Certifying the spin gap of cyclobutenedione in the Hubbard model

The molecule is C₄H₂O₂, with the SMILES O=C1C=CC1=O. Its six heavy atoms, numbered in that order, have one π orbital each, and the six bonds are 1–2–3–4–5–6 and 2–5. The Hamiltonian is H = −t Σ hᵢⱼ + Σ εᵢnᵢ + U Σ nᵢ↑nᵢ↓, where hᵢⱼ = Σσ (c†ᵢσ cⱼσ + h.c.) hops along a bond. Here t = 1 and U = 3, so energies are in units of t. The site energy εᵢ is −1 on oxygens 1 and 6, and 0 elsewhere.

For six π electrons in this finite lattice model, E(S) is the lowest energy with total spin S. Which spin lies lowest, and by how much?

Bounds are rounded outwards (lower ones down, upper ones up, after a tiny safety margin that can shift even round values). Gaps and percentages come from the rounded numbers.

The Hückel levels are −2.414, −1.481, −1, 0.311, 0.414 and 2.170, so six free electrons close a shell below a gap of 1.311. Atom by atom, the frontier orbitals are (0.50, 0, −0.50, −0.50, 0, 0.50) at −1 and (0.28, −0.37, −0.53, 0.53, 0.37, −0.28) at 0.311.

S | multiplets | free electrons | E(S) ≤ (numerical eigenvector)
0 | 175 | −9.79 | −6.067
1 | 189 | −8.48 | −5.468
2 | 35 | −6.58 | −4.581
3 | 1 | −2.00 | −1.999

The trial states suggest Δ = E(1) − E(0) ≈ 0.599, but a positive lower bound on Δ needs a lower bound on E(1) above −6.067. We minimize ⟨H⟩ over moments for which ⟨A†B⟩ is a positive semidefinite matrix, and verify the dual solution in interval arithmetic. The sector enters as ⟨A†Z⟩ = 0 for Z = Σnᵢ − 6 and the total Sᶻ − S and S⁺, which annihilate a multiplet's top state. Moments are averaged over the symmetry (1↔6, 2↔5, 3↔4). Rung 0 draws A and B from 1, cᵢσ, nᵢ, nᵢ↑nᵢ↓, cᵢ↑cᵢ↓ and the spins Sᵢ, and each later rung adds a family, all together with adjoints, spin-rotated images and i ↔ j.

rung | added | moments | seconds | E(0) ≥ | E(1) ≥ | Δ ≥ | Δ ≤
0 | – | 66 and 117 | 0.2 | −9.208 | −8.098 | −2.031 | 3.740
1 | nᵢ↓cᵢ↑ on the 6 atoms | 90 and 165 | 0.2 | −6.388 | −5.899 | 0.168 | 0.920
2 | Sᶻᵢcⱼ↑ + S⁻ᵢcⱼ↓ on the 6 bonds | 166 and 329 | 0.5 | −6.164 | −5.607 | 0.460 | 0.696
3 | Sᶻᵢcₖ↑ + S⁻ᵢcₖ↓ on the 6 pairs i, k two bonds apart | 274 and 590 | 1.5 | −6.113 | −5.580 | 0.487 | 0.645
4 | nᵢcⱼ↑ on the 6 bonds | 399 and 858 | 4.0 | −6.103 | −5.560 | 0.507 | 0.635
5 | c†ᵢσ cⱼσ′ and cᵢσ cⱼσ′ on the 6 bonds | 447 and 986 | 4.9 | −6.103 | −5.553 | 0.514 | 0.635
6 | c†ⱼ↓cᵢ↑cᵢ↓ on the 6 bonds | 591 and 1284 | 8.4 | −6.086 | −5.536 | 0.531 | 0.618

Rung 1 is the first to prove Δ > 0, and the last bracket is 15% as wide as the expected gap. For the other spins, rung 1 without the condition on S⁺ gives E(S) ≥ −4.744 for all S ≥ 2. So the ground state is a singlet, and these bounds put every other spin at least 0.531 higher. Here the sectors are small enough for verified Cholesky factorizations of H − E. With the numerical eigenvectors they give −6.0671 ≤ E(0) ≤ −6.0670 and −5.4688 ≤ E(1) ≤ −5.4687, so 0.5982 ≤ Δ ≤ 0.5984. The differences of each rung's two lower bounds, 0.489, 0.557, 0.533, 0.543, 0.550 and 0.550 from rung 1 on, are only estimates. At rung 6, a rotation-invariant mixture with only ⟨S²⟩ ≥ 2 has 591 moments and gives E(1) ≥ −5.902, a loss of 0.366. Keeping Sᶻ = 1 but dropping the condition on S⁺ gives −5.536, with no loss at these digits.

Some uncertified moments at rung 6, beside the symmetry-averaged trial states', are:

moment | S = 0, optimum | S = 0, trial | S = 1, optimum | S = 1, trial
⟨Sᶻ₁⟩ | 0.000 | 0.000 | 0.224 | 0.224
⟨Sᶻ₂⟩ | 0.000 | 0.000 | 0.040 | 0.026
⟨Sᶻ₃⟩ | 0.000 | 0.000 | 0.236 | 0.251
⟨h₁₂⟩ | 1.442 | 1.459 | 1.066 | 1.095
⟨h₂₃⟩ | 0.711 | 0.698 | 0.930 | 0.944
⟨h₂₅⟩ | 0.573 | 0.562 | 0.631 | 0.592
⟨h₃₄⟩ | 1.300 | 1.319 | 0.627 | 0.546
electrons per orbital at −1.481 | 1.754 | 1.764 | 1.579 | 1.596
electrons per orbital at −1.000 | 1.662 | 1.661 | 1.185 | 1.148
electrons per orbital at 0.311 | 0.301 | 0.292 | 0.825 | 0.861
electrons per orbital at 0.414 | 0.296 | 0.292 | 0.424 | 0.399

For other values of U the first rungs give these lower bounds on Δ.

U | E(0) ≤ | E(1) ≤ | difference | rung 1 | rung 2 | rung 3 | rung 4 | rung 5 | rung 6
1 | −8.228 | −7.210 | 1.018 | 0.861 | 0.957 | 0.973 | 0.990 | 0.995 | 1.003
2 | −6.994 | −6.215 | 0.779 | 0.443 | 0.663 | 0.684 | 0.707 | 0.717 | 0.732
4 | −5.380 | −4.912 | 0.468 | −0.005 | 0.322 | 0.359 | 0.376 | 0.379 | 0.395
8 | −3.942 | −3.715 | 0.227 | −0.192 | 0.108 | 0.165 | 0.172 | 0.173 | 0.181
16 | −3.021 | −2.914 | 0.107 | −0.151 | 0.038 | 0.081 | 0.083 | 0.084 | 0.086